Raising a 2-RDM bound without knowing the answer: 9 electrons in 7 orbitals of GeCl at 2.75 Å

GeCl, with its nuclei 2.75 Å apart along z. We keep 9 electrons in 7 localized ROHF/def2-SVP orbitals of the doublet, and freeze the other 40. Filled in the mean field: 1 = s(Ge), 2 = px(Cl), 3 = py(Cl), 4 = σ(Ge–Cl). Half filled: 5 = px(Ge). Empty: 6 = σ*(Ge–Cl), 7 = py(Ge).

H = Σ h_pq E_pq + ½ Σ (pq|rs)(E_pq E_rs − δ_qr E_ps), where E_pq = a_p†a_q + b_p†b_q, and a and b annihilate up and down electrons. Our bounds are for this finite model, defined by these rounded integrals, with h_pq = h_qp, (pq|rs) = (qp|rs) = (rs|pq) and all others zero. Repulsion integrals under 2 were replaced by their mean field. All energies are in millihartree.
h11 = −2508, h22 = −3134, h33 = −3126, h44 = −3276, h55 = −2145, h66 = −2450, h77 = −2172, h14 = −130, h16 = −243, h25 = 89, h37 = 125, h46 = 322
(11|11) = 421, (11|22) = 176, (11|33) = 177, (11|44) = 233, (11|55) = 364, (11|66) = 335, (11|77) = 365, (22|22) = 515, (22|33) = 456, (22|44) = 423, (22|55) = 183, (22|66) = 264, (22|77) = 184, (33|33) = 508, (33|44) = 422, (33|55) = 181, (33|66) = 264, (33|77) = 189, (44|44) = 489, (44|55) = 227, (44|66) = 321, (44|77) = 232, (55|55) = 354, (55|66) = 297, (55|77) = 315, (66|66) = 335, (66|77) = 299, (77|77) = 357
(14|14) = 12, (15|15) = 79, (16|16) = 62, (17|17) = 78, (23|23) = 28, (24|24) = 32, (25|25) = 7, (26|26) = 8, (34|34) = 32, (36|36) = 8, (37|37) = 12, (45|45) = 4, (46|46) = 76, (47|47) = 4, (56|56) = 18, (57|57) = 20, (67|67) = 19
(11|14) = −2, (11|16) = −12, (11|25) = 19, (11|37) = 24, (11|46) = 65, (22|14) = 9, (22|16) = 38, (22|25) = −39, (22|37) = −42, (22|46) = −104, (33|14) = 9, (33|16) = 38, (33|25) = −32, (33|37) = −50, (33|46) = −103, (44|14) = 20, (44|16) = 52, (44|25) = −19, (44|37) = −26, (44|46) = −84, (55|14) = 4, (55|16) = 5, (55|25) = 18, (55|37) = 18, (55|46) = 49, (66|14) = 11, (66|16) = 19, (66|25) = 4, (66|37) = 4, (66|46) = 17, (77|14) = 5, (77|16) = 8, (77|25) = 14, (77|37) = 22, (77|46) = 48
(12|15) = 7, (12|56) = 2, (13|17) = 9, (13|67) = 2, (14|16) = 26, (14|46) = 5, (15|24) = 7, (15|26) = 3, (15|56) = 6, (16|46) = −4, (17|34) = 7, (17|36) = 3, (17|47) = 2, (17|67) = 8, (23|27) = −4, (23|35) = −3, (23|57) = 2, (24|26) = −13, (24|56) = 6, (25|37) = 7, (25|46) = 18, (26|45) = 2, (27|57) = 2, (34|36) = −13, (34|67) = 7, (35|57) = 2, (36|47) = 3, (37|46) = 24, (45|56) = 8, (47|67) = 8

We want a good lower bound on the energy E of the lowest doublet, and will compare with a trial state only at the end. The variational 2-RDM (two-electron reduced density matrix) lower bound, or bootstrap, is a semidefinite program. Its unknowns are the one- and two-body moments (expectation values), and it minimizes ⟨H⟩ under conditions that the true state meets. The moments that it finds, the minimizer, need not be those of any state. They can be taken real, and averaged over spin rotations and the changes of orbitals' signs that leave H unchanged. For an open shell, averaging over rotations makes the program smaller but the bound weaker. We start with the sum rules ⟨N⟩ = 9, ⟨E_pq N⟩ = 9⟨E_pq⟩ and ⟨S²⟩ = ¾, and with ⟨O†O⟩ ≥ 0 for every O that removes two electrons (the P condition), adds two (Q) or moves one (G). At each step we try further conditions, going on to larger ones, up to a limit, if none gains much. We shortlist them by their results, and from that list keep the cheapest that gains at least nine tenths as much as the best.

For orbital 1, say, α1 = a1†a1, β1 = b1†b1, α1′ = 1 − α1, n1 = E11, m1 = 2 − n1, q1 = n1 − 1, S1 is its spin, and z1, s1 and d1 project on zero, single and double occupation. Numbers are computed in floating point unless they are called proved. Proved bounds are rounded outwards. Unproved energies and gains can be off by 1 in their last digit, as we round them so that they add up. Working uses the printed numbers, an expectation value given without working uses the unrounded moments, and a 0 may be a small number rounded.

Step 1. P, Q and G give −15176.225. We show a few of the moments, rounded, in units of 10⁻⁴.
moment | meaning | minimizer
n7 | electrons in py(Ge) | 7716
q5 | excess electrons in px(Ge) | −6888
n6 | electrons in σ*(Ge–Cl) | 670
q5n7 | excess electrons in px(Ge) times electrons in py(Ge) | −6859
m4n6 | holes in σ(Ge–Cl) times electrons in σ*(Ge–Cl) | 874
m1n6 | holes in s(Ge) times electrons in σ*(Ge–Cl) | 794
S5·S7 | spin correlation of px(Ge) and py(Ge) | 214
S4·S7 | spin correlation of σ(Ge–Cl) and py(Ge) | −203
S2·S7 | spin correlation of px(Cl) and py(Ge) | −172
E64² | a pair from σ(Ge–Cl) to σ*(Ge–Cl) | −2166
E51² | a pair from s(Ge) to px(Ge) | −2065
E61² | a pair from s(Ge) to σ*(Ge–Cl) | −2009

Erdahl's T1 condition is ⟨O†O + OO†⟩ ≥ 0 for any sum O of products of three annihilators. The three-body terms cancel. T2 is like T1, but for products of a creator followed by two annihilators. The negative eigenvalues of the whole T1 matrix, over spin orbitals, add up to −1886 in those units, with most weight on products of the orbitals 157 (12%), 156 (10%), 155 (9%) and 146 (9%). Those of T2 add up to −7744, led by 1†17 (5%), 6†46 (4%), 5†46 (4%) and 1†16 (4%).

To find the numbered tests, we scan thousands of simple inequalities at the minimizer, and pick a few that it breaks, favouring short ones with a large estimated gain.

(1) An odd number of electrons in py(Ge) leaves a net spin. With Y = n7 − 1 and T = 2 S1 − S7, Y + 2Tz is odd, so its square is at least 1, and averaging over rotations gives 3Y² + 4T² ≥ 3.
⟨Y²⟩ = ⟨1 − n7 + 2 d7⟩ = 10000 − 7716 + 2(16) = 2316
⟨T²⟩ = ⟨3 s1 + ¾ s7 − 4 S1·S7⟩ = 3(26) + ¾(7684) − 4(119) = 5365
⟨3Y² + 4T² − 3⟩ = 3(2316) + 4(5365) − 30000 = −1592, which is impossible.

(2) While s(Ge) holds one electron, the other orbitals have spin 0 or 1, to make ½ in all. Then S1·S = ½(S² + S1² − (S − S1)²) is ¾ or −¼. So S1·S ≤ ¾ s1.
⟨S1·S⟩ = ⟨¾ s1 + S1·S2 + S1·S3 + S1·S4 + S1·S5 + S1·S6 + S1·S7⟩ = ¾(26) + (−15) + (−8) + (−26) + 72 + 14 + 119 = 175.5
⟨¾ s1 − S1·S⟩ = ¾(26) − 175.5 = −156, which is impossible.

T2′ extends T2 by letting each of its two squares add its own single annihilators, on any of the same orbitals, to O. Braces limit O to some orbitals. Three sets in braces give the orbitals for each of O's three factors. Doublet or quartet limits O to that spin. We can ask that a few orbitals have a positive reduced density matrix, with only the electron numbers and spins that the other orbitals can complete. Its higher moments are new unknowns, shared with any other condition on those orbitals. The Brillouin conditions are ⟨[H, E_pq]⟩ = 0, which holds in any eigenstate.
A condition's cost is its number of Lagrange multipliers: one for an equation or inequality, and r(r + 1)/2 for each spin block with r rows, which makes 3724 for P, Q and G. Its least eigenvalue is that of its matrix at the current minimizer, in the moments' units, with a row for each distinct product of operators. Its gain is the rise in the bound when we add it and solve again. A density matrix has a row for each allowed state. Higher moments are chosen to make the least eigenvalue as large as possible, even where kept conditions share them.
To search for good orbitals for a type of condition, we estimate the gains of many choices, solve with up to three of the most promising, and list the best. Other candidates may just take the orbitals of a numbered test. In all we solve with 17 conditions, and list 10.
condition | cost | least eigenvalue | gain
(2) alone | 1 | – | 0.681
(2) for every choice of orbitals | 7 | – | 0.683
density matrix of {1,7} | 15 | −56 | 0.596
Brillouin conditions | 21 | – | 0.000
T2 on {1,7} | 39 | −149 | 0.407
(1) for every choice of orbitals | 42 | – | 0.702
doublet T2 on {1,6}†{1}{3,5,7} | 78 | −163 | 1.441
T2′ on {1,7} | 81 | −150 | 0.407
T1 on {1,4,5,6} | 220 | −141 | 1.329
T1 on {1,4}{5,6}{1,4,6,7} | 289 | −107 | 0.916
Nothing comes from the Brillouin conditions, since P, Q and G are the same in any orbitals, so that no rotation of the minimizer can lower its energy. We keep doublet T2 on {1,6}†{1}{3,5,7}, and the bound rises to −15174.784.

Step 2. From here on we mostly pick moments that have changed a lot, or that a test below depends on.
moment | meaning | last minimizer | minimizer
m1 | holes in s(Ge) | 635 | 533
m3 | holes in py(Cl) | 121 | 111
S1·S5 | spin correlation of s(Ge) and px(Ge) | 72 | −1
S1·S7 | spin correlation of s(Ge) and py(Ge) | 119 | −22
E61 | an electron from s(Ge) to σ*(Ge–Cl) | 137 | 125

The negative eigenvalues of T1 add up to −2403, led by 157 (12%), 156 (9%), 177 (9%) and 467 (7%). Those of T2 add up to −7176, led by 7†46 (5%), 1†16 (5%), 6†46 (4%) and 1†46 (4%).

(3) X = n7 − m3, the electrons in py(Cl) and py(Ge) less 2, takes integer values, so X² ≥ X.
⟨X⟩ = ⟨n7 − m3⟩ = 7823 − 111 = 7712
⟨X²⟩ = ⟨m3 + n7 + 2 z3 + 2 d7 − 2 m3n7⟩ = 111 + 7823 + 2(3) + 2(19) − 2(183) = 7612
⟨½X(X − 1)⟩ = ½(7612) − ½(7712) = −50, which is impossible.

(4) This tests the spins and occupations of s(Ge), px(Ge) and py(Ge) with the T1 operators u = a1a5b7 and v = a1b5a7, writing (u,v) for ⟨u†v + vu†⟩.
(u,u) = ⟨α1α5β7 + α1′α5′β7′⟩ = ⟨¼ m1 + ¼ n7 − ¼ m1q5 − ¼ m1n7 + ¼ q5n7 + ⅓ S1·S5 − ⅓ S1·S7 − ⅓ S5·S7⟩ = ¼(533) + ¼(7823) − ¼(310) − ¼(763) + ¼(−6872) + ⅓(−1) − ⅓(−22) − ⅓(236) ≈ 31
(v,v) = ⟨α1β5α7 + α1′β5′α7′⟩ = ⟨¼ m1 + ¼ n7 − ¼ m1q5 − ¼ m1n7 + ¼ q5n7 − ⅓ S1·S5 + ⅓ S1·S7 − ⅓ S5·S7⟩ = ¼(533) + ¼(7823) − ¼(310) − ¼(763) + ¼(−6872) − ⅓(−1) + ⅓(−22) − ⅓(236) ≈ 17.1
(u,v) = ⟨−a5†b7†b5a7⟩ = ⟨⅔ S5·S7⟩ = ⅔(236) ≈ 157
For O = u − v, (O,O) = 31 + 17.1 − 2(157) ≈ −266, which is impossible.

A triangle inequality says that the probabilities of an occupation pattern on three spin orbitals and of its opposite have a nonnegative sum.
We solve with 18 conditions, and list 10.
condition | cost | least eigenvalue | gain
(3) for every choice of orbitals | 21 | – | 0.026
T1 on {1,5,7} | 37 | −134 | 0.506
T2′ on {1,6} | 81 | −26 | 0.071
density matrix of {1,5,7} | 104 | −9.0 | 0.521
density matrix of {1,4,6} | 104 | −6.7 | 1.478
T1 on {1}{4,5,6,7}{4,5,6,7} | 157 | −134 | 0.803
T1 on {1,4,6,7} | 220 | −107 | 0.799
T1 on {1,4,5,6} | 220 | −129 | 0.999
T2 on {1,4,6} | 423 | −66 | 0.826
all triangle inequalities | 728 | −95 | 0.248
We keep the density matrix of {1,4,6}, and the bound rises to −15173.306.

Step 3.
moment | meaning | last minimizer | minimizer
d6 | σ*(Ge–Cl) doubly occupied | 242 | 293
m4 | holes in σ(Ge–Cl) | 461 | 417
S4·S7 | spin correlation of σ(Ge–Cl) and py(Ge) | −210 | −138
S6·S7 | spin correlation of σ*(Ge–Cl) and py(Ge) | 31 | 79
E73 | an electron from py(Cl) to py(Ge) | 195 | 187

The negative eigenvalues of T1 add up to −1853, led by 156 (13%), 157 (12%), 167 (7%) and 177 (7%). Those of T2 add up to −5410, led by 6†67 (6%), 6†56 (5%), 1†16 (4%) and 6†46 (4%).

(5) The spin of px(Ge) can couple to σ*(Ge–Cl) only while that holds one electron, and S5·S6 is −¾ in a singlet and ¼ in a triplet. So S5·S6 ≤ ¼ s6.
⟨¼ s6 − S5·S6⟩ = ¼(91) − 76 ≈ −53, which is impossible.

(6) Let T = S2 + S4, the spin of px(Cl) and σ(Ge–Cl), and R = S − T. They must couple to spin ½, so T·S = ½(S² + T² − R²) is 0 if T² = 0, and otherwise has these ranges: T² = ¾, −¼ to ¾; T² = 2, −½ to 1. So T² + 3 T·S ≥ 0.
⟨T²⟩ = ⟨¾ s2 + ¾ s4 + 2 S2·S4⟩ = ¾(266) + ¾(168) + 2(−6) = 313.5
⟨T·R⟩ = ⟨S1·S2 + S2·S3 + S2·S5 + S2·S6 + S2·S7 + S1·S4 + S3·S4 + S4·S5 + S4·S6 + S4·S7⟩ = −6 + (−2) + (−133) + (−16) + (−175) + (−12) + (−3) + (−51) + (−52) + (−138) = −588
With T·S = T² + T·R, ⟨T² + 3 T·S⟩ = ⟨4 T² + 3 T·R⟩ = 4(313.5) + 3(−588) = −510, which is impossible.

We solve with 18 conditions, and list 9.
condition | cost | least eigenvalue | gain
density matrix of {5,6} | 15 | −26 | 0.059
Brillouin conditions | 21 | – | 0.014
(6) for every choice of orbitals | 21 | – | 0.266
T2 on {6,7} | 39 | −62 | 0.058
T2′ on {6,7} | 81 | −63 | 0.058
density matrix of {4,6,7} | 104 | −11 | 0.375
T1 on {1,4,5,6} | 220 | −94 | 0.277
doublet T2 on {4,6}†{1,4,6}{2,5,7} | 666 | −129 | 0.366
T1 on {1,4,5,6,7} | 875 | −108 | 0.880
We keep T1 on {1,4,5,6,7}, and the bound rises to −15172.426.

Step 4.
moment | meaning | last minimizer | minimizer
n6 | electrons in σ*(Ge–Cl) | 676 | 614
n7 | electrons in py(Ge) | 7777 | 8284
s5 | px(Ge) singly occupied | 2636 | 2057
S4·S6 | spin correlation of σ(Ge–Cl) and σ*(Ge–Cl) | −52 | −70
E64 | an electron from σ(Ge–Cl) to σ*(Ge–Cl) | 341 | 323

The negative eigenvalues of T1 add up to −379, led by 255 (14%), 467 (10%), 157 (7%) and 155 (7%). Those of T2 add up to −2409, led by 6†67 (7%), 6†46 (5%), 1†16 (5%) and 1†15 (3%).

(7) W = 3 S4·S6 − 5 S6·S7 vanishes unless σ*(Ge–Cl) has an unpaired electron. If only orbital 4 has one too, W ≥ −9/4, and if only 7 has, W ≥ −5/4. If both have, W is −½ in the quartet and −3 or 4 in the doublets. So W ≥ −3 s6.
⟨3 s6 + 3 S4·S6 − 5 S6·S7⟩ = 3(107) + 3(−70) − 5(40) = −89, which is impossible.

We solve with 24 conditions, and list 12.
condition | cost | least eigenvalue | gain
(7) alone | 1 | – | 0.014
Brillouin conditions | 21 | – | 0.009
density matrix of {4,6,7} | 104 | −4.8 | 0.344
(7) for every choice of orbitals | 210 | – | 0.014
T1 on {1,2,5,7} | 220 | −16 | 0.013
T2′ on {4,6,7} | 606 | −54 | 0.098
doublet T2 on {1,4,6}†{3,7}{1,4,6} | 666 | −84 | 0.463
T1 on {6,7}{4,5,6}{1,2,3,4,5,6} | 1366 | −9.0 | 0.041
density matrices of {1,4,6,7} and {3,4,6,7} | 1694 | −1.9 | 0.909
T1 on {1,5,6,7}{1,5,6,7}{2,3,4,5,6,7} | 2599 | −31 | 0.136
T1 on {1,2,4,5,6,7} | 2695 | −45 | 0.191
T2′ on {1,4,6,7}†{1,4,6}{3,6,7} | 3609 | −88 | 0.567
We keep the density matrices of {1,4,6,7} and {3,4,6,7}, and the bound rises to −15171.517.

Step 5.
moment | meaning | last minimizer | minimizer
m1 | holes in s(Ge) | 458 | 447
n7 | electrons in py(Ge) | 8284 | 7130
s5 | px(Ge) singly occupied | 2057 | 3278
S1·S3 | spin correlation of s(Ge) and py(Cl) | −13 | −17
E71² | a pair from s(Ge) to py(Ge) | −440 | −735

The negative eigenvalues of T1 add up to −292, led by 157 (14%), 255 (14%), 156 (9%) and 256 (7%). Those of T2 add up to −1868, led by 1†16 (7%), 6†56 (4%), 1†15 (4%) and 1†17 (4%).

(8) This tests the amplitude for moving an electron from s(Ge) to σ(Ge–Cl) with the T2 operators u = b1†a1a3, v = b4†a1a3 and w = b1†a3a4.
(u,u) = ⟨α1β1′α3 + α1′β1α3′⟩ = ⟨½ m1 − z1 + ⅔ S1·S3⟩ = 2
(v,v) = ⟨α1α3β4′ + α1′α3′β4⟩ = ⟨½ m4 + ¼ m1m3 − ¼ m1m4 − ¼ m3m4 + ⅓ S1·S3 + ⅓ S1·S4 + ⅓ S3·S4⟩ = 163
(w,w) = ⟨β1′α3α4 + β1α3′α4′⟩ = ⟨½ m1 − ¼ m1m3 − ¼ m1m4 + ¼ m3m4 + ⅓ S1·S3 + ⅓ S1·S4 + ⅓ S3·S4⟩ = 177
(u,v) = ⟨−b4†b1 + b4†b1α1′ + b4†b1α3′⟩ = ⟨−½ E41 + ½ E41m1 + ⅓ E41m3 − ⅙ E43E31⟩ = −38
(u,w) = ⟨−a4†a1β1′ + a4†a1α3′⟩ = ⟨−½ E41m1 + ⅙ E41m3 + ⅙ E43E31⟩ = −30
(v,w) = ⟨a4†b4†b1a1⟩ = ⟨½ E41²⟩ = 84
For O = 11u + 2v + w, (O,O) = 121(2) + 4(163) + 177 + 44(−38) + 22(−30) + 4(84) = −925, which is impossible.

We solve with 11 conditions, and list 7.
condition | cost | least eigenvalue | gain
T2 on {1,4}†{3}{1,4} | 46 | −6.9 | 0.011
(8) for every choice of orbitals | 210 | – | 0.011
all triangle inequalities | 728 | 2.5 | 0.000
density matrix of {1,5,6,7} | 847 | −0.97 | 0.875
T1 on {1,2,4,5,6,7} | 2695 | −45 | 0.187
doublet T2 on {1,2,4,5,6}†{1,4,5,6}{1,4,5,6} | 3240 | −42 | 0.276
T2′ on {1,4,6,7}†{1,4,6}{3,6,7} | 3609 | −15 | 0.107
We keep the density matrix of {1,5,6,7}, and the bound rises to −15170.642.

Step 6.
moment | meaning | last minimizer | minimizer
n7 | electrons in py(Ge) | 7130 | 8252
q5 | excess electrons in px(Ge) | −6505 | −7675
s5 | px(Ge) singly occupied | 3278 | 2076
E51² | a pair from s(Ge) to px(Ge) | −1637 | −1891
E52E64 | electrons from px(Cl) to px(Ge) and from σ(Ge–Cl) to σ*(Ge–Cl) | −1194 | −1314

The negative eigenvalues of T1 add up to −125, led by 156 (19%), 256 (18%), 456 (14%) and 255 (8%). Those of T2 add up to −771, led by 1†16 (9%), 1†15 (6%), 6†56 (5%) and 1†13 (5%).

We solve with 16 conditions, and list 10.
condition | cost | least eigenvalue | gain
Brillouin conditions | 21 | – | 0.004
density matrices of {1,2,3}, {1,2,4}, {1,3,4} and {4,5,6} | 416 | −2.5 | 0.094
all triangle inequalities | 728 | 6.3 | 0.000
T1 on {2,5}{1,4,5,6,7}{1,4,5,6,7} | 1171 | −17 | 0.088
T2 on {2,4,5,6} | 2380 | −26 | 0.086
T2′ on {2,4,5,6} | 2928 | −26 | 0.100
all of T1 | 6958 | −19 | 0.110
T2′ on {1,4,5,6}†{1,2,4,6}{3,4,5,6,7} | 14907 | −32 | 0.314
T2′ on {1,2,4,5,6,7} | 30201 | −44 | 0.658
T2′ on {1,3,4,5,6,7}†{1,4,5,6}{1,2,3,4,5,6,7} | 38271 | −37 | 0.740
We keep T2′ on {1,3,4,5,6,7}†{1,4,5,6}{1,2,3,4,5,6,7}, and the bound rises to −15169.902.

We stop here, as the conditions have grown too costly.

How much is still missing? The bound has risen by 6.323, while the sum of T2's negative eigenvalues, in units of 10⁻⁴, has gone from −7744 to −63. But that sum can't see what T2 itself misses, so a small one doesn't mean a small gap. To know, we need an upper bound.
A configuration lists the number of electrons in each orbital. The upper bound comes from a trial state, here the lowest doublet eigenvector, at −15169.221. Its main configurations, with their weights rounded down, are 2222001 94.4%, 0222201 1.3%, 2122101 1.0%, 2220021 1.0%, 2121111 0.55%, 0222021 0.44%. So the gap was 7.004 and is now 0.681, with 90% of it closed.

These six additions cost 41869. Leaving out each addition in turn would lose 0.000, 0.000, 0.000, 0.187, 0.257 and 0.740. So T1 on {1,4,5,6,7}, for one, could now be dropped. For comparison, P, Q and G would leave 4.250 with all of T1 at a cost of 6958, or 0.440 with all of T2′ at a cost of 74781.

For the member of the multiplet with Sz = S, which S₊ annihilates, instead of the average over rotations, P, Q and G alone would cost 10675 and leave an energy gap of 3.041.

For the conditions that we kept, the Lagrange multipliers write H as a constant plus terms with nonnegative expectation values (a sum-of-squares certificate, too long to print). Rounding them and the trial state, checking in exact arithmetic and rounding the result outwards proves −15169.903 ≤ E ≤ −15169.221.
Evaluating the certificate in the trial state shows where the remaining gap is, rounded so as to add up: 0.024 in P, 0.109 in Q, 0.089 in G, 0.055 in the density matrices of {1,4,6,7} and {3,4,6,7}, 0.125 in the density matrix of {1,5,6,7} and 0.279 in T2′ on {1,3,4,5,6,7}†{1,4,5,6}{1,2,3,4,5,6,7}. The other conditions have under 0.001 each.